How much frustration a ferromagnet on an eight-coordinated tetragonal net survives, J = (−0.5, −1, J₃)

Spins 1/2 sit on an infinite eight-coordinated tetragonal net. Its 3D cell has four sites (A1 to A4), and A4(1,0,1) is A4 shifted by (1,0,1) cells. Each cell's 16 bonds form three symmetry classes:
class 1, J₁ = −0.5: A1–A4(1,0,1), A1–A4(0,−1,1), A2–A3, A2–A3(1,−1,0) (making chains)
class 2, J₂ = −1: A1–A2, A1–A2(1,0,0), A1–A2(0,−1,0), A1–A2(1,−1,0), A3–A4, A3–A4(−1,0,0), A3–A4(0,1,0), A3–A4(−1,1,0) (making sheets)
class 3, J₃ > 0: A1–A1(1,1,0), A2–A2(1,−1,0), A3–A3(1,−1,0), A4–A4(1,1,0) (making chains)
H = Σ J Sᵢ·Sⱼ counts each bond once, with ħ = 1. Bound J₃*, the largest J₃ at which the fully polarized state is a ground state.

Bounds are rounded outwards (lower ones down, upper ones up), and a tiny safety margin can shift even round values. Gaps come from the printed bounds.

Let p₁, p₂, p₃ average the singlet projector Π = 1/4 − S·S by class. A cell's energy exceeds the polarized state's by 2p₁ + 8p₂ − 4J₃p₃. Three spins obey aΠ₁₂ + bΠ₂₃ ≥ Π₁₃/(1/a + 1/b) for a, b > 0, like conductances in series. The path A1–A2(1,0,0)–A1(1,1,0) spans a class-3 bond. Sharing each ferromagnetic coupling among that path's symmetry copies gives 1 to each of its two class-2 bonds. So J₃* ≥ 1/(2 × 1) = 1/2.

To test magnons of long wavelength, tilt the spins by small angles proportional to u = 0, 0, 0, 0 on A1, A2, A3, A4, growing by 1, 1 and 0 per cell along the axes. A bond's Π is then proportional to (Δu)², and by class Σ(Δu)² is 2 × 1² = 2, 4 × 1² = 4 and 2 × 2² = 8. So J₃* ≤ (0.5 × 2 + 4)/8 = 5/8 = 0.625.

A search for compact bound states of two, three or four magnons found none that beats one magnon.

Spread the coefficients of 2p₁ + 8p₂ − 4J₃p₃ over a cluster to make an operator W, perhaps with added terms whose weights cancel over equivalent places. If W ≥ 0, then summing its symmetry copies shows that no state lies below the polarized one, so J₃* ≥ J₃. Here is one of 12 clusters tried with tuned weights, the best trade-off of bound and simplicity in its size range:
I, a triangle with two of its 17 neighbours: A1, A2, A2(1,−1,0), A3(1,−1,0), A2(0,−1,0)
The table has the best J₃ at which a search by Newton's method certified each, to 0.001, with the number of free weights in brackets.
cluster | sites | equal weights | tuned weights | added pair terms | added four-site terms | gap relative to 0.625 | seconds
I | 5 | 0.458 | 0.624 (1) | none free | none free | 0.16% | 0.1

At J₃ = 0.62, number the sites of I from 1 to 5 and share out these weights evenly:
Π, class 1, total 2: 2 over 2–4, 3–4
Π, class 2, total 8: 7.98 over 1–2, 1–3; 0.02 over 1–5
Π, class 3, total −2.48: −2.48 over 2–3
Interval Cholesky factorization proves W ≥ 0.012 outside the polarized multiplet, where it vanishes, so J₃* ≥ 0.62. The table's 0.624 comes from a separate certificate at that J₃, with the weights tuned to seven decimals.

The best lower bound is the table's entry for I with tuned weights, whose certificate isn't printed. So 0.624 ≤ J₃* ≤ 0.625. The two sides are only 0.001 apart.